Delsarte–Yudin and Cohn–Woo three-point bounds for 14 particles on the sphere S¹¹ with the softened repulsion 1/(r² + 0.6)³

N = 14 classical particles lie on the unit sphere in ℝ¹², and r is the chord between two. The energy E sums 1/(r² + 0.6)³ over all 91 pairs, and E₀ is its minimum.

Bounds are rounded outwards (lower ones down, upper ones up). The percentages that pairs and triples leave or close come from the printed bounds.

With t = x·y = 1 − r²/2, a pair has f(t) = 1/(2.6 − 2t)³. The zonal polynomials of S¹¹ are P₁ = t, P₂ = (12t² − 1)/11, P₃ = (14t³ − 3t)/11, P₄ = (224t⁴ − 84t² + 3)/143, … By the addition theorem, each structure factor S_k = 1 + (1/7) Σ_pairs P_k(t) is a sum of squares. For h = Σ c_k P_k,
E = 98 c₀ − 7 h(1) + Σ_pairs (f − h) + 7 Σ_(k≥1) c_k S_k,
so E₀ ≥ 98 c₀ − 7 h(1) if h ≤ f and c₁, c₂, … ≥ 0.

Where should h touch f? The uniform moments are ⟨t^j⟩ = 0, 1/12, 0, … If S₁ to S_m vanished, a particle's 13 partners would have Σ t^j = 14⟨t^j⟩ − 1 = −1, 1/6, −1, … up to j = m. Rule m, the Gauss or Radau quadrature for these sums, puts w partners at each root t of a polynomial. As f's derivatives are nonnegative, its Hermite interpolant there is an h ≤ f. Each has c_k ≥ 0, and proves E₀ ≥ 7 Σ w f. The last column is the rule's own 1 + Σ w P_(m+1)(t), which no real configuration can make negative. All entries are calculated from the unrounded t and w.
m | polynomial | t (w) | f(t) | lower bound | S_(m+1)
1 | 13t + 1 | −1/13 (13) | 0.04788 | 4.3573 | −0.098
2 | (t + 1)(72t + 5) | −1 (0.1), −0.069 (12.9) | 0.01027, 0.04867 | 4.4010 | 1.1
At m = 3, 6t² + 66t + 5 has a root outside (−1, 1). Rule 2 has S₄ = 1.3, S₅ = 0.81, S₆ = 1.0, S₇ = 0.94, S₈ = 1.1, and nothing negative up to k = 14, so by duality those degrees add nothing.

For an explicit h of degree 2, round the nodes to −1, −0.05, −0.05 (doubled where h is tangent). Calculated unrounded and shown to 6 decimals, f's divided differences are
order 0: 0.010274, 0.050805, 0.050805
order 1: 0.042665, 0.112901
order 2: 0.073932
h = 0.010274 + 0.042665(t + 1) + 0.073932(t + 1)(t + 0.05)
= 0.056635 + 0.120294t + 0.073932t²
= 0.062796 + 0.120294 P₁ + 0.067771 P₂.
Here f − h = (t + 1)(t + 0.05)² f⁽³⁾(ξ)/6 ≥ 0, h(1) = 0.250861 and E₀ ≥ 4.397.

Could real particles follow rule 2? Call its shells A, B. The polynomials ℓ_a = Σ ℓ_ak P_k that are 1 on shell a and 0 on the others are −0.0746 − 1.0746 P₁, 1.0746 + 1.0746 P₁. Sums of their products would be uniform averages, so a pair in shell c, at t, would carry 14 Σ ℓ_ak ℓ_bk P_k(t)/n_k − ℓ_a(1)δ_bc − ℓ_b(1)δ_ac triangles with the other sides a and b, where n_k = 1, 12 counts harmonics. The table uses the unrounded t and ℓ.
ab on c | Gram determinant | count
AA on A | −4 | 1.029
AB on A | −1.144 | −1.925
BB on A | −0.019 | 14.82
AA on B | −1.144 | −0.016
AB on B | −0.019 | 0.12
BB on B | 0.985 | 11.775
The count is negative for AB on A and AA on B. The count is positive, although a negative determinant forbids the triangle, for AA on A, BB on A and AB on B.

For three distinct particles x, y, z let u = x·y, v = x·z, p = y·z − uv and q = (1 − u²)(1 − v²). The zonal polynomials of the azimuths about x become Q₀ = 1, Q₁ = p, Q₂ = (11p² − q)/10, Q₃ = (13p³ − 3pq)/10, Q₄ = (65p⁴ − 26p²q + q²)/40, Q₅ = (17p⁵ − 10p³q + pq²)/8, … Averaged over triples, M_k[i, j] = 12⟨u^i v^j Q_k⟩ + ⟨u^(i+j) (1 − u²)^k⟩ is positive semidefinite, by the same addition theorem, and the Gram determinant requires q ≥ p². A semidefinite program adds this up to total degree D, and interval arithmetic verifies its bound.
D | moments | nearest shells t (w) with w > 0.06, uncertified | lower bound | seconds
4 | 10 | −1 (0.1), −0.16 (1.1), −0.06 (11.8) | 4.4085 | 0.08
6 | 22 | −0.85 (0.2), −0.08 (11.3), 3×10⁻⁵ (1.5) | 4.4161 | 0.3
8 | 40 | −0.9 (0.1), −0.19 (1.8), −0.05 (11.1) | 4.4280 | 0.4
10 | 66 | −0.12 (5.2), −0.05 (6.9), 0.06 (0.8) | 4.4295 | 1.5
12 | 101 | −0.98 (0.1), −0.11 (7), −0.03 (5.5), 0.07 (0.4) | 4.4296 | 2.4
14 | 146 | −0.95 (0.1), −0.12 (2.3), −0.07 (9.2), 0.03 (1.5) | 4.4297 | 7.1

The best of 1000 numerical descents has, numerically, 2 kinds of site (12 + 2). Its pairs lie at t = −1 (×1), −1/11 (×66), 0 (×24), where f = 0.01027, 0.04645, 0.05690. Its verified energy gives 4.4297 ≤ E₀ ≤ 4.4417. Random positions average 7.466, so the correlation energy (the amount that the upper bound saves) is 3.024. Pairs alone leave 1.3% of the correlation energy. Triples close 18.4% of that at D = 4, 37.1% at D = 6, 66.3% at D = 8, 70.0% at D = 10, 70.3% at D = 12 and 70.5% at D = 14, leaving 0.40%.

At D = 8 the gain over pairs (uncertified) falls to 22% without M₁ and 16% without M₂. It stays above 95% without any one of q ≥ p², M₀, M₃ and M₄. At D = 14, S₁ to S₄ are 0.0012, 0.020, 1.1, 1.3 in the relaxed optimum and 0, 0.059, 1.1, 1.4 in the trial. On the trial, the certificate's slack comes from M₂ (97%) and smaller terms (3%). No pair's slack can exceed the gap, so interval bounds on it show that a ground state has every r ≥ 0.52.